A two-dimensional donor in a three-quarter disc: hypervirial bounds

In effective atomic units, H = −½∇² − 1/r acts in the 2D continuum region r < 1.5, 0 < φ < 3π/2, with ψ = 0 at r = 1.5 and ψ = 0 on the flat part of the boundary. The wave function is regular at r = 0. Use moments of the density to locate E, the lowest level with the angular factor sin(2φ/3), and its force on the wall at r = R = 1.5, meaning −∂E/∂R at fixed potential. Levels are counted within that sector.

Bounds, including intermediate ones, are rounded outwards (lower ones down, upper ones up), and the e at which the search starts is rounded down. Gaps come from the printed numbers.

With r = 1.5x and e = 4.5E, u = √r × (radial function) obeys −u″ + Qu = eu, where Q = (7/36)/x² − 3/x. Let ∫u² dx = 1 and w = u′(1)². For g(0) = 0, the commutator with g∂ + ∂g gives ⟨Dg⟩ = g(1)w, where Dg = ½g‴ + 2(e − Q)g′ − Q′g. So
  g = x: w = 2e + 3⟨1/x⟩
  g = x²: w = 4e⟨x⟩ − (7/18)⟨1/x⟩ + 9
  g = x³: w = 6e⟨x²⟩ + 20/9 + 15⟨x⟩
  g = x⁴: w = 8e⟨x³⟩ + (65/6)⟨x⟩ + 21⟨x²⟩
  g = x⁵: w = 10e⟨x⁴⟩ + (256/9)⟨x²⟩ + 27⟨x³⟩
  g = x⁶: w = 12e⟨x⁵⟩ + (1045/18)⟨x³⟩ + 33⟨x⁴⟩
If Dg > 0 inside and g(1) ≤ 0, the two sides have opposite signs, so no level has that e. Dg is linear in e, so checking two energies excludes all between. The windows below are placed knowing the levels, from local-energy bounds.

Removing the wall at r = 1.5 lowers every level, to the Coulomb level n = 2/3 + 1/2 = 7/6, so E ≥ −1²/(2·(7/6)²) ≥ −0.3674. The search therefore starts at e = −2.

g = x − 3x² + 2x³ has g(1) = 0 and
  x·Dg = e(2x − 12x² + 12x³) + 25/6 − (203/9)x + 30x².
At e = −2 that is 25/6 − (239/9)x + 54x² − 24x³, which stays above 0.4 on 0 < x < 1, coming closest near x = 0.31.
At e = −1 that is 25/6 − (221/9)x + 42x² − 12x³, which stays above 0.2 on 0 < x < 1, coming closest near x = 0.34.
This excludes −2 ≤ e ≤ −1.

g = x − 4x² + 4x³ − x⁴ has g(1) = 0 and
  x·Dg = e(2x − 16x² + 24x³ − 8x⁴) + 41/9 − (244/9)x + (295/6)x² − 21x³.
At e = −1 that is 41/9 − (262/9)x + (391/6)x² − 45x³ + 8x⁴, which stays above 0.52 on 0 < x < 1, coming closest near x = 0.32.
At e = 0 that is 41/9 − (244/9)x + (295/6)x² − 21x³, which stays above 0.18 on 0 < x < 1, coming closest near x = 0.36.
This excludes −1 ≤ e ≤ 0.

g = 3x + 2x² − 53x³ + 105x⁴ − 78x⁵ + 21x⁶ has g(1) = 0 and
  x·Dg = e(6x + 8x² − 318x³ + 840x⁴ − 780x⁵ + 252x⁶) + 74/9 − (898/9)x + (685/2)x² − (41/3)x³ − (5321/6)x⁴ + 693x⁵.
At e = 0 that is 74/9 − (898/9)x + (685/2)x² − (41/3)x³ − (5321/6)x⁴ + 693x⁵, which stays above 0.44 on 0 < x < 1, coming closest near x = 0.17.
At e = 3 that is 74/9 − (736/9)x + (733/2)x² − (2903/3)x³ + (9799/6)x⁴ − 1647x⁵ + 756x⁶, which stays above 0.24 on 0 < x < 1, coming closest near x = 0.37.
This excludes 0 ≤ e ≤ 3.

g = x − 31x² + 150x³ − 269x⁴ + 206x⁵ − 57x⁶ has g(1) = 0 and
  x·Dg = e(2x − 124x² + 900x³ − 2152x⁴ + 2060x⁵ − 684x⁶) + 271/18 + (163/3)x − (3985/6)x² + (1895/9)x³ + (13517/6)x⁴ − 1881x⁵.
At e = 13 that is 271/18 + (241/3)x − (13657/6)x² + (107195/9)x³ − (154339/6)x⁴ + 24899x⁵ − 8892x⁶, which stays above 0.64 on 0 < x < 1, coming closest near x = 0.25.
At e = 15 that is 271/18 + (253/3)x − (15145/6)x² + (123395/9)x³ − (180163/6)x⁴ + 29019x⁵ − 10260x⁶, which stays above 0.58 on 0 < x < 1, coming closest near x = 0.70.
This excludes 13 ≤ e ≤ 15.

Local-energy bounds show that the lowest level is the only one between e = 3 and 13, with the next Δ ≈ 29.5 higher. For each degree of g, linear programs extend chains of excluded windows inwards from those two values until the steps become small, each aimed part of the way to the known level and checked exactly. On what is left, any g with g(1) = 1 puts w between the extremes of Dg.
degree | new windows | e ≥ | e ≤ | gap/Δ | w ≥ | w ≤ | seconds
4 | 0 | 3 | 13 | 0.34 | 13 | 37 | 0.06
6 | 12 | 4.07 | 4.47 | 0.014 | 15.82 | 16.66 | 0.2
8 | 18 | 4.164 | 4.178 | 4.7e-4 | 16.004 | 16.035 | 0.4
10 | 19 | 4.17221 | 4.17239 | 6.1e-6 | 16.02240 | 16.02273 | 0.6
The best of these give 0.927157 ≤ E ≤ 0.927198, and the force w/(2R³) = w/6.75 lies between 2.373688 and 2.373738.

The eigenfunction has e ≈ 4.17, ⟨1/x⟩ ≈ 2.559, ⟨x⟩ ≈ 0.4804 and ⟨x²⟩ ≈ 0.2634 (uncertified), so the first relation reads w ≈ 8.34 + 7.68 ≈ 16.0.